The Ising ferromagnet in a field on a three-dimensional net with coordination 5, 7 and 8, from its Lee–Yang zeros

The infinite net has sites A, B and C in each cell (r₁,r₂,r₃). The bonds are A–A(0,1,0), A–A(0,0,1), A–B, A–B(0,−1,0), A–C, A–C(0,−1,0), B–B(0,1,0), B–B(0,0,1), B–C(−1,0,0), C–C(0,1,0) and their translates, where a bare letter means cell 0. Relative to all spins up, each bond of unlike spins has weight u = e^(−2βJ) = 4/5, and each down spin z = e^(−2βh) = 1/4. Bound p = lim (ln Z)/N per site.

Bounds, including that on the zeros' angle, are rounded outwards (lower ones down, upper ones up). Gaps come from the printed numbers.

By Lee and Yang all zeros lie at z = e^(iθ), so p is the mean of g(x) = ½ ln(9/16 + (1/4)x) over x = 2 − 2cos θ in [0, 4], and g's derivatives alternate in sign. The cluster expansion p = Σ bₖzᵏ gives cₖ = ⟨cos kθ⟩ = −k bₖ, and then ⟨x⟩ = 2 − 2c₁, ⟨x²⟩ = 6 − 8c₁ + 2c₂, and so on.

A cell has one site of coordination 5, one site of coordination 7 and one site of coordination 8, ten bonds, four triangles and ten four-rings. Expanding the density of down spins on Weitz's tree of self-avoiding walks gives, per cell of three sites:
3b₁ = u⁵ + u⁷ + u⁸, so c₁ ≈ −0.2351
3b₂ = u⁸ − (1/2)u¹⁰ + 2u¹¹ + u¹² − (1/2)u¹⁴ − 2u¹⁵ − (5/2)u¹⁶, so c₂ ≈ −0.1279
3b₃ = u¹¹ + u¹² − 2u¹³ + 2u¹⁴ + (10/3)u¹⁵ + 7u¹⁷ − 4u¹⁸ − 22u¹⁹ − 3u²⁰ + (10/3)u²¹ − 6u²² + 10u²³ + (31/3)u²⁴, so c₃ ≈ −0.07814
3b₄ = u¹⁴ + 2u¹⁵ − (3/2)u¹⁶ + 2u¹⁷ + 10u¹⁸ − 4u¹⁹ + (43/4)u²⁰ + 14u²¹ − 42u²² − 24u²³ − (121/2)u²⁴ − 90u²⁵ + 128u²⁶ + 136u²⁷ − (197/4)u²⁸ + 26u²⁹ + 55u³⁰ − 62u³¹ − (209/4)u³², so c₄ ≈ −0.05517
3b₅ = 2u¹⁷ + 3u¹⁸ − 2u¹⁹ + 3u²⁰ + 36u²¹ + 12u²² − 27u²³ + 7u²⁴ − (229/5)u²⁵ + 5u²⁶ − 119u²⁷ − 541u²⁸ − 34u²⁹ + 521u³⁰ + 393u³¹ + 892u³² + 316u³³ − 1224u³⁴ − (2554/5)u³⁵ + 440u³⁶ − 426u³⁷ − 413u³⁸ + 418u³⁹ + (1476/5)u⁴⁰, so c₅ ≈ −0.03808
The next cₖ are about −0.0216, −0.00751.

For k = 0, 1, …, the moments mₖ = ⟨xᵏ⟩ begin 1, then about 2.47011, 7.62461, 25.6729, 90.3027, 326.028. The means of (4 − x)xᵏ begin about 1.52989, 2.25583, 4.82551, 12.3890, 35.1826. These means, and the rules and series below, use the unrounded cₖ.

A Gauss, Radau or Lobatto rule replaces the spectrum by a few weighted nodes with the same moments up to order K, fixing none, one or both ends of x's range as nodes. The others are the roots of a polynomial that is orthogonal under the weight which vanishes at those ends. The rule integrates a Hermite interpolant of g, whose remainder has one sign, so rules with a node at 0 give lower bounds and the others upper bounds.
K = 1: Lobatto gives 0.3825 g(0) + 0.6175 g(4) ≈ −0.1100 + 0.1378, so p ≥ 0.027.
   Gauss gives g(2.470), so p ≤ 0.083.
K = 2: Radau gives 0.19977 g(0) + 0.80023 g(3.0867) ≈ −0.05747 + 0.11536, so p ≥ 0.0578.
   Radau gives 0.6058 g(1.475) + 0.3942 g(4) ≈ −0.0216 + 0.0880, so p ≤ 0.0664.
K = 3: Lobatto gives 0.11883 g(0) + 0.5667 g(2.139) + 0.31447 g(4) ≈ −0.03419 + 0.02630 + 0.07017, so p ≥ 0.0622.
   Gauss, from the roots of x² − 4.49020x + 3.46669, gives 0.41032 g(0.99059) + 0.58968 g(3.4996) ≈ −0.0432 + 0.1070, so p ≤ 0.0638.
K = 4: Radau, from the roots of x² − 5.17234x + 5.57226, gives 0.0754862 g(0) + 0.424789 g(1.5298) + 0.499725 g(3.6426) ≈ −0.02172 − 0.01203 + 0.09680, so p ≥ 0.06305.
   Radau, from the roots of x² − 3.517594x + 2.032569, gives 0.2983917 g(0.72885) + 0.4572157 g(2.78875) + 0.2443926 g(4) ≈ −0.043977 + 0.052777 + 0.054535, so p ≤ 0.06334.

Gaps are relative to the last row's midpoint, p ≈ 0.0632.
K | p ≥ | p ≤ | gap/p
5 | 0.063195 | 0.063252 | 0.090%
6 | 0.063223 | 0.063235 | 0.019%
7 | 0.0632290 | 0.0632315 | 0.0040%
These rules and 7 exact moments took 4 s. The cluster expansion begins with about 0.05876 + 0.003997 + 0.0004070 + 5.388×10⁻⁵ ≈ 0.06322. Over a range of z, K = 7 gives:
z | p ≥ | p ≤
1/10 | 0.024172 | 0.024173
1/4 | 0.063229 | 0.063232
1/2 | 0.13761 | 0.13806
3/4 | 0.2237 | 0.2311
9/10 | 0.272 | 0.299

The magnetization is M = ⟨(15/16)/(9/16 + (1/4)x)⟩. That function's derivatives have the opposite signs, so the K = 7 rules swap sides and give 0.863511 ≤ M ≤ 0.863548. The lowest node of the upper rule for p, x = 0.405, proves that zeros come within 0.648 radians of z = 1.